Cutting a C₂₄H₁₈ hydrocarbon with four hexagons into fragments: lower bounds in the Hubbard model

The molecule is C₂₄H₁₈, with the SMILES C(C1=CC=CC=C1)=C1C=CC=C2C(=CC3=CC=CC=C3)C=CC=C12. Its 24 carbons, numbered in that order, have one π orbital each, and the 27 bonds are 1–2–…–7, 8–9–…–20, 21–22–23–24, 1–8, 2–7, 8–24, 12–24, 13–21 and 15–20. The Hamiltonian is H = −t Σ hᵢⱼ + U Σ nᵢ↑nᵢ↓, where hᵢⱼ = Σσ (c†ᵢσ cⱼσ + h.c.) hops along a bond. Here t = 1 and U = 4, so energies are in units of t.

We bound E₀, the lowest energy of this finite lattice model with 24 π electrons, using interacting pieces of at most six atoms.

Bounds are rounded outwards (lower ones down, upper ones up), unless marked “about”. Gaps and percentages come from the printed numbers.

From above, the best determinant found, which breaks spin symmetry with |n↑ − n↓| up to 0.78, gives −12.504 and a matrix-product state of bond dimension 300 gives E₀ ≤ −15.240, with a hopping energy of −26.0. For a lower bound, put xᵢ = nᵢ − 1 and qᵢ = xᵢ²/2. Since Σxᵢ = 0, the on-site terms equal 4Σqᵢ. If H is cut into pieces, E₀ is at least the sum of their lowest eigenvalues, each taken over all electron numbers N and spins S (Anderson's bound).

Start with the stars (an atom and its neighbours). Each term is shared equally among those of the 24 pieces that contain it. Like pieces share a row.

piece | how many | N, S | energy ≥
−(1/2)(h₁₂ + h₂₃ + h₂₇) + (4/3)(q₁ + q₃ + q₇) + q₂ | 2 | 4, 1 | −1.0868
−(1/2)(h₁₂ + h₁₈) + (4/3)q₁ + q₂ + q₈ | 2 | 3, 1/2 | −0.8558
−(1/2)(h₁₈ + h₈₉ + h₈,₂₄) + (4/3)(q₁ + q₉) + q₈ + q₂₄ | 2 | 4, 1 | −1.1152
−(1/2)(h₂₃ + h₃₄) + q₂ + (4/3)(q₃ + q₄) | 8 | 3, 1/2 | −0.8247
−(1/2)(h₃₄ + h₄₅) + (4/3)(q₃ + q₄ + q₅) | 8 | 3, 1/2 | −0.7932
−(1/2)(h₈,₂₄ + h₁₂,₂₄ + h₂₃,₂₄) + q₈ + q₁₂ + q₂₄ + (4/3)q₂₃ | 2 | 4, 1 | −1.1430

So E₀ ≥ −2×1.0868 − 2×0.8558 − 2×1.1152 − 8×0.8247 − 8×0.7932 − 2×1.1430 = −21.3448. The pieces' ground states disagree: ⟨h₁₁,₁₂⟩ is 0.99 in {11, 12, 13, 24} but 1.32 in {10, 11, 12} (the symmetry-averaged trial state has 0.98), and ⟨q₁₂⟩ is 0.091 in {8, 12, 23, 24} but 0.183 in {11, 12, 13, 24} (the trial state has 0.130). Moving a little of a term to the piece where it contributes the higher energy raises the sum.

The next table tunes the shares, then adds a free-electron piece that spans the whole graph (its minimum is −Σ|one-electron levels|), and then lets overlapping pieces trade terms Sᵢ·Sⱼ, xᵢxⱼ and longer hops that cancel in the sum. A linking piece is a bond that those rings miss, with its neighbours if that makes at most six.

pieces | how many | atoms in each | equal | tuned | free piece | trades | gap/hopping energy | seconds
bonds | 27 | 2 | −35.16 | −35.10 | −27.07 | −27.07 | 46% | 2.5
stars | 24 | 3–4 | −21.35 | −18.70 | −18.70 | −18.42 | 12% | 3.7
connected triples | 36 | 3 | −23.00 | −20.93 | −20.57 | −20.55 | 20% | 5.3
hexagons with linking pieces | 8 | 5–6 | −18.86 | −17.23 | −17.22 | −16.88 | 6.3% | 11
connected sets of four | 54 | 4 | −22.76 | −18.03 | −18.03 | −17.39 | 8.3% | 25
bonds with all their neighbours | 27 | 4–6 | −20.82 | −17.59 | −17.59 | −16.95 | 6.6% | 34

For the hexagons with linking pieces, the three steps remove 45%, 0.3% and 9% of the equal shares' gap. Without the free piece, the tuned bonds do worse than simply dropping U, which gives about −32.62.

Here is a whole certificate on the hexagons with linking pieces, with the shares from the column “tuned” rounded. Copies are images under the symmetries of H. A piece's slack is its mean in the symmetry-averaged trial state less its bound.

piece | copies | N, S | energy ≥ | slack
−0.9h₁₂ − 0.1h₁₈ − 0.7(h₂₃ + h₂₇) + 2.1q₁ + 4.7q₂ + 0.4(q₃ + q₇) − 0.1q₈ | 2 | 4, 1 or 6, 1 | −1.502 | 0.262
−0.1h₁₂ − 0.9(h₁₈ + h₈,₂₄) − 0.7h₈₉ + 1.9q₁ − 0.1q₂ + 4.4q₈ + 0.2q₉ + 0.6q₂₄ | 2 | 4, 1 or 6, 1 | −1.778 | 0.337
−0.3(h₂₃ + h₂₇) − (h₃₄ + h₄₅ + h₅₆ + h₆₇) − 0.6q₂ + 3.6(q₃ + q₇) + 4(q₄ + q₅ + q₆) | 2 | 5, 1/2 or 7, 1/2 | −2.868 | 0.106
−0.3h₈₉ − 0.1h₈,₂₄ − (h₉,₁₀ + h₁₀,₁₁ + h₁₁,₁₂) − 0.5h₁₂,₂₄ − 0.3q₈ + 3.8q₉ + 4(q₁₀ + q₁₁) + 2.5q₁₂ + 0.9q₂₄ | 2 | 6, 0 | −2.523 | 0.346

So E₀ ≥ −2×1.502 − 2×1.778 − 2×2.868 − 2×2.523 = −17.342. The slacks of all copies add up to 2.102, which is this certificate's gap, and 33% of that lies in the piece on {8, 9, 10, 11, 12, 24} and its image. The best entry in the table of all the cuts gives −16.88 ≤ E₀ ≤ −15.240.